The ground-state spin of Mn₇ as a centred wheel with 6 spokes

Sites 1…6 are Mn³⁺ (s = 2); site 7 is Mn²⁺ (s = 5/2). H = Σ J Sᵢ·Sⱼ over 12 bonds (model values, cm⁻¹):
J = 20 on 1–7, 2–7, 3–7, 4–7, 5–7, 6–7
J = 10 on 1–2, 1–6, 2–3, 3–4, 4–5, 5–6
Without diagonalizing, which total spin from 1/2 to 29/2 has the least energy E(S)? M is the total Sᶻ.

Bounds are rounded outwards (lower ones down, upper ones up) unless marked “about”. Differences and the percentage come from the printed bounds.

Lieb–Mattis fails on the loop 1–2–7–1, with its 3 antiferromagnetic bonds. A best collinear state turns 7 down and frustrates 1–2, 1–6, 2–3, 3–4, 4–5, 5–6, for an energy −840 + 2×240 = −360 and |M| = 19/2.

S(A) sums the spins on the sites A, and a ⊗ b → c gives the sizes of two spins and of their sum. In a coupled state Sᵢ acts as gᵢS(A) (projection theorem), with g = 1 at first. Joining A to B adds the energy K times the product S(A)·S(B), where K = Σ J gᵢgⱼ over the bonds between them:
  Align S(1,3,5) to 6: g = 1/3.
  Align S(2,4,6) to 6: g = 1/3.
  S(1,3,5) with S(2,4,6), 6 ⊗ 6 → 7: product (56 − 42 − 42)/2 = −14, K = 6×10×(1/3)×(1/3) = 20/3, energy −280/3; g scales by 1/2 and 1/2.
  S(1…6) with S₇, 7 ⊗ 5/2 → 9/2: product (24.75 − 56 − 8.75)/2 = −20, K = 6×20×(1/6) = 20, energy −400.
So min E ≤ −280/3 − 400 = −1480/3, with S = 9/2. A matrix-product state certifies E(9/2) ≤ −497.91. Any sector with a lower bound above that is out.

Split H − 181.5M into solvable pieces and their symmetry images, whose minima add up to a lower bound. M′ is a piece's own M:
  8.5 S₁·S₂ − 34M′ is least at 2 ⊗ 2 → 3: 8.5×0 − 34×3 = −102; likewise S₁·S₆, S₂·S₃, S₃·S₄, S₄·S₅ and S₅·S₆
  4.25 S₇·S(1,2,3,5) − 26.5M′ is least at 5/2 ⊗ 8 → 11/2: 4.25×(−22.5) − 26.5×(11/2) = −241.375 [6 images]
  0.75 S(1,2,7)² − 3.75M′ is least at spin 3/2: 0.75×3.75 − 3.75×(3/2) = −2.8125; likewise S(1,6,7)², S(2,3,7)², S(3,4,7)², S(4,5,7)² and S(5,6,7)²
Bonds in several pieces get their full J: 8.5 + 1.5 = 10 on 1–2; 4×4.25 + 2×1.5 = 20 on 1–7 (and bonds equivalent by symmetry). The pieces' fields total 2×34 + 4×26.5 + 2×3.75 = 181.5 on 1…6; 6×26.5 + 6×3.75 = 181.5 on 7. Subtract the squares' s(s+1) terms, 93.375. The sum is −6×102 − 6×241.375 − 6×2.8125 − 93.375 = −2170.5, so at M = S, E(S) ≥ −2170.5 + 181.5S. That reaches −497.91 at S ≈ 9.22, and excludes S ≥ 19/2.

A moment bound minimizes ⟨H⟩ requiring only ⟨O†O⟩ ≥ 0 for spin polynomials O of a given degree (at degree 3, scalars and vectors on connected sites), and that S² acts as S(S+1) in the moments used. Optimality adds two facts about a sector's lowest state: ⟨[H, Sᵢ·Sⱼ×Sₖ]⟩ = 0, and ⟨[O, [H, O]]⟩ ≥ 0 for O = Σ c Sᵢ·Sⱼ. Certified bounds on E(S) (costs are for S = 9/2), with a dash where one wasn't run:
S | multiplets | degree 1 (4 moments, <0.1 s) ≥ | degree 2 (34, <0.1 s) ≥ | + optimality (34, 0.2 s) ≥ | + degree 3 (155, 0.7 s) ≥ | trial ≤
1/2 | 555 | −537.49 | −451.53 | – | – | –
3/2 | 1020 | −569.72 | −474.21 | – | – | –
5/2 | 1325 | −593.34 | −490.01 | – | – | –
7/2 | 1440 | −609.86 | −498.98 | −498.47 | −496.31 | −496.03
9/2 | 1380 | −619.55 | −501.13 | −500.60 | −498.18 | −497.91
11/2 | 1190 | −622.49 | −496.47 | −495.96 | −493.40 | −493.17
13/2 | 930 | −618.72 | −485.00 | – | – | –
15/2 | 660 | −608.25 | −466.76 | – | – | –
17/2 | 425 | −591.09 | −441.76 | – | – | –
The spins not listed are already excluded.

Degree 1 removes none; degree 2 removes S = 1/2, 3/2, 5/2 and 11/2 to 17/2; optimality removes none; degree 3 removes S = 7/2. E(9/2) is enclosed to 0.27 cm⁻¹ (0.054% of 497.91). So the ground state has S = 9/2, and not the collinear 19/2. The lowest level of another spin lies between −496.31 + 497.91 = 1.6 and −496.03 + 498.18 = 2.15 cm⁻¹ higher. In H − hM, no higher spin crosses before h = −493.4 + 497.91 = 4.51 cm⁻¹, about 4.8 T at g = 2 (0.9337 cm⁻¹ per tesla).

Uncertified mean ⟨Sᶻᵢ⟩ at M = S = 9/2 in the last relaxation (trial state in brackets): 1.09 (1.09) on {1…6}, −2.05 (−2.05) on {7}. Over all sites they add up to M, apart from rounding.